Do the charges −1, −0.95 and 3/2 bind at masses 1, 2/3 and 0.1?

In the 3D continuum (ħ = 1), three particles with masses 1, 2/3 and 0.1 and charges −1, −0.95 and 3/2 have
H = p₁²/2 + 3p₂²/4 + 5p₃² + 0.95/r₁₂ − 3/(2r₁₃) − 1.425/r₂₃.
E is the bottom of the spectrum at zero total momentum.

Final and intermediate bounds are rounded outwards (lower ones down, upper ones up), with their coefficients rounded in the safe direction. Percentages come from the printed numbers.

1. The threshold. The atom 13 has reduced mass 1/11 and energy −9/88 and the atom 23 has reduced mass 2/23 and energy −3249/36800, so binding means E < −9/88 ≈ −0.10227. Far away, particle 2 feels −0.475/r, which guarantees some binding but not how much.

2. One exponential. Any state's mean energy bounds E from above. Put r₁₂ = x + y, r₁₃ = x + z, r₂₃ = y + z, with volume r₁₂r₁₃r₂₃ dx dy dz. For the weight exp(−αx − βy − γz), let Π = αβγ. In units of 1/Π³, the overlap (the integral of 1) is 2(α + β + γ)(αβ + αγ + βγ) − 4Π, and the integral of 1/r₁₂ is 2α²β² + (α + β + γ)Π. By parts, ψ = e^(−F) has ⟨p²⟩ = ⟨∇²F⟩/2. Between two exponentials with exponents a, b and a′, b′ at a particle, its p² gives (a + b)(a′ + b′) − (ab′ + a′b)(1 − cos θ), with θ the angle there, and the integral of 1 − cos θ₁ is 4α²(β + γ). Take ψ = exp(−r₁₂/2 − 2r₁₃ − 3r₂₃/2).
ψ² has (α, β, γ) = (5, 4, 7), Π = 140 and overlap 2·16·83 − 4·140 = 2096. 1/r₁₂ gives 2·20² + 2240 = 3040, 1/r₁₃ gives 2·35² + 2240 = 4690 and 1/r₂₃ gives 2·28² + 2240 = 3808.
Then p₁² gives (1/2)·3040 + 2·4690 = 10900, p₂² gives (1/2)·3040 + (3/2)·3808 = 7232 and p₃² gives 2·4690 + (3/2)·3808 = 15092. The kinetic energy is (1/2)·10900 + (3/4)·7232 + 5·15092 = 86334 and the net attraction is −0.95·3040 + (3/2)·4690 + 1.425·3808 = 9573.4.
Multiplying the exponents by λ gives ⟨H⟩ ≤ 41.1899λ² − 4.56746λ. At λ ≈ 0.05544, E ≤ −4.56746²/(4·41.1899) ≤ −0.12661. That is 23.8% below −9/88.

3. Two exponentials. Take ψ = φ + χ, with φ = exp(−2r₁₂ − 3r₁₃ − 8r₂₃) and χ = exp(−2r₁₂ − 8r₁₃ − 2r₂₃).
φ² has (α, β, γ) = (10, 20, 22), Π = 4400 and overlap 2·52·860 − 4·4400 = 71840. 1/r₁₂ gives 2·200² + 228800 = 308800, 1/r₁₃ gives 2·220² + 228800 = 325600 and 1/r₂₃ gives 2·440² + 228800 = 616000.
Then p₁² gives 2·308800 + 3·325600 = 1594400, p₂² gives 2·308800 + 8·616000 = 5545600 and p₃² gives 3·325600 + 8·616000 = 5904800. The kinetic energy is (1/2)·1594400 + (3/4)·5545600 + 5·5904800 = 34480400 and the net attraction is −0.95·308800 + (3/2)·325600 + 1.425·616000 = 1072840.
φχ has (α, β, γ) = (15, 14, 21), Π = 4410 and overlap 2·50·819 − 4·4410 = 64260. 1/r₁₂ gives 2·210² + 220500 = 308700, 1/r₁₃ gives 2·315² + 220500 = 418950 and 1/r₂₃ gives 2·294² + 220500 = 393372. The three 1 − cos θ give 31500, 28224 and 51156.
Then p₁² gives 50·64260 − 22·31500 = 2520000, p₂² gives 40·64260 − 20·28224 = 2005920 and p₃² gives 110·64260 − 70·51156 = 3487680. The kinetic energy is (1/2)·2520000 + (3/4)·2005920 + 5·3487680 = 20202840 and the net attraction is −0.95·308700 + (3/2)·418950 + 1.425·393372 = 895715.1.
χ² has (α, β, γ) = (20, 8, 20), Π = 3200 and overlap 2·48·720 − 4·3200 = 56320. 1/r₁₂ gives 2·160² + 153600 = 204800, 1/r₁₃ gives 2·400² + 153600 = 473600 and 1/r₂₃ gives 2·160² + 153600 = 204800.
Then p₁² gives 2·204800 + 8·473600 = 4198400, p₂² gives 2·204800 + 2·204800 = 819200 and p₃² gives 8·473600 + 2·204800 = 4198400. The kinetic energy is (1/2)·4198400 + (3/4)·819200 + 5·4198400 = 23705600 and the net attraction is −0.95·204800 + (3/2)·473600 + 1.425·204800 = 807680.
Relative to φ², the other two have the weights 2·(440/441)³ ≈ 1.9864254 and (11/8)³ ≈ 2.5996094. The sums are about 345897.7 for the norm, 136237100 for the kinetic energy and 4951764 for the attraction.
Multiplying the exponents by λ gives ⟨H⟩ ≤ 393.866λ² − 14.3156λ. At λ ≈ 0.01817, E ≤ −14.3156²/(4·393.866) ≤ −0.13008.

Result: E ≤ −0.13008. The system is bound by at least 0.13008 − 9/88 ≥ 0.02780, or about 27.2% of the atom's binding energy. A large basis gives −0.13722 (uncertified), so the proof finds about 80% of the binding.
Step 3's state has ⟨1/r₁₂⟩ ≤ 0.0765, ⟨1/r₁₃⟩ ≈ 0.125 and ⟨1/r₂₃⟩ ≈ 0.101. So it stays below −9/88 while the coefficient of 1/r₁₂ is under 0.95 + 0.02780/0.0765 ≥ 1.31.

Second case. Three particles with masses 1, 2/3 and 0.1 and charges −1, −1.2 and 3/2 have
H = p₁²/2 + 3p₂²/4 + 5p₃² + 1.2/r₁₂ − 3/(2r₁₃) − 1.8/r₂₃.

1. The threshold. The atom 13 has reduced mass 1/11 and energy −9/88 and the atom 23 has reduced mass 2/23 and energy −81/575, so binding means E < −81/575 ≈ −0.14087. Far away, particle 1 feels −0.3/r, which guarantees some binding but not how much.

2. One exponential. Take ψ = exp(−r₁₂/2 − r₁₃ − 5r₂₃/2).
ψ² has (α, β, γ) = (3, 6, 7), Π = 126 and overlap 2·16·81 − 4·126 = 2088. 1/r₁₂ gives 2·18² + 2016 = 2664, 1/r₁₃ gives 2·21² + 2016 = 2898 and 1/r₂₃ gives 2·42² + 2016 = 5544.
Then p₁² gives (1/2)·2664 + 2898 = 4230, p₂² gives (1/2)·2664 + (5/2)·5544 = 15192 and p₃² gives 2898 + (5/2)·5544 = 16758. The kinetic energy is (1/2)·4230 + (3/4)·15192 + 5·16758 = 97299 and the net attraction is −1.2·2664 + (3/2)·2898 + 1.8·5544 = 11129.4.
Multiplying the exponents by λ gives ⟨H⟩ ≤ 46.5992λ² − 5.33017λ. At λ ≈ 0.05719, E ≤ −5.33017²/(4·46.5992) ≤ −0.15242. That is 8.2% below −81/575.

3. Two exponentials. Take ψ = φ + 0.9χ, with φ = exp(−r₁₂ − r₁₃ − 5r₂₃) and χ = exp(−r₁₂ − 5r₁₃ − 2r₂₃).
φ² has (α, β, γ) = (4, 12, 12), Π = 576 and overlap 2·28·240 − 4·576 = 11136. 1/r₁₂ gives 2·48² + 16128 = 20736, 1/r₁₃ gives 2·48² + 16128 = 20736 and 1/r₂₃ gives 2·144² + 16128 = 57600.
Then p₁² gives 20736 + 20736 = 41472, p₂² gives 20736 + 5·57600 = 308736 and p₃² gives 20736 + 5·57600 = 308736. The kinetic energy is (1/2)·41472 + (3/4)·308736 + 5·308736 = 1795968 and the net attraction is −1.2·20736 + (3/2)·20736 + 1.8·57600 = 109900.8.
φχ has (α, β, γ) = (8, 9, 13), Π = 936 and overlap 2·30·293 − 4·936 = 13836. 1/r₁₂ gives 2·72² + 28080 = 38448, 1/r₁₃ gives 2·104² + 28080 = 49712 and 1/r₂₃ gives 2·117² + 28080 = 55458. The three 1 − cos θ give 5632, 6804 and 11492.
Then p₁² gives 12·13836 − 6·5632 = 132240, p₂² gives 18·13836 − 7·6804 = 201420 and p₃² gives 42·13836 − 27·11492 = 270828. The kinetic energy is (1/2)·132240 + (3/4)·201420 + 5·270828 = 1571325 and the net attraction is −1.2·38448 + (3/2)·49712 + 1.8·55458 = 128254.8.
χ² has (α, β, γ) = (12, 6, 14), Π = 1008 and overlap 2·32·324 − 4·1008 = 16704. 1/r₁₂ gives 2·72² + 32256 = 42624, 1/r₁₃ gives 2·168² + 32256 = 88704 and 1/r₂₃ gives 2·84² + 32256 = 46368.
Then p₁² gives 42624 + 5·88704 = 486144, p₂² gives 42624 + 2·46368 = 135360 and p₃² gives 5·88704 + 2·46368 = 536256. The kinetic energy is (1/2)·486144 + (3/4)·135360 + 5·536256 = 3025872 and the net attraction is −1.2·42624 + (3/2)·88704 + 1.8·46368 = 165369.6.
Relative to φ², the other two have the weights 1.8·(8/13)³ ≈ 0.4194811 and 0.81·(4/7)³ ≈ 0.1511370. The sums are about 19464.53 for the norm, 2912430 for the kinetic energy and 188694.7 for the attraction.
Multiplying the exponents by λ gives ⟨H⟩ ≤ 149.628λ² − 9.69428λ. At λ ≈ 0.03239, E ≤ −9.69428²/(4·149.628) ≤ −0.15702.

Result: E ≤ −0.15702. The system is bound by at least 0.15702 − 81/575 ≥ 0.01615, or about 11.5% of the atom's binding energy. A large basis gives −0.16512 (uncertified), so the proof finds about 67% of the binding.
Step 3's state has ⟨1/r₁₂⟩ ≤ 0.0721, ⟨1/r₁₃⟩ ≈ 0.0915 and ⟨1/r₂₃⟩ ≈ 0.146. So it stays below −81/575 while the coefficient of 1/r₁₂ is under 1.2 + 0.01615/0.0721 ≥ 1.42.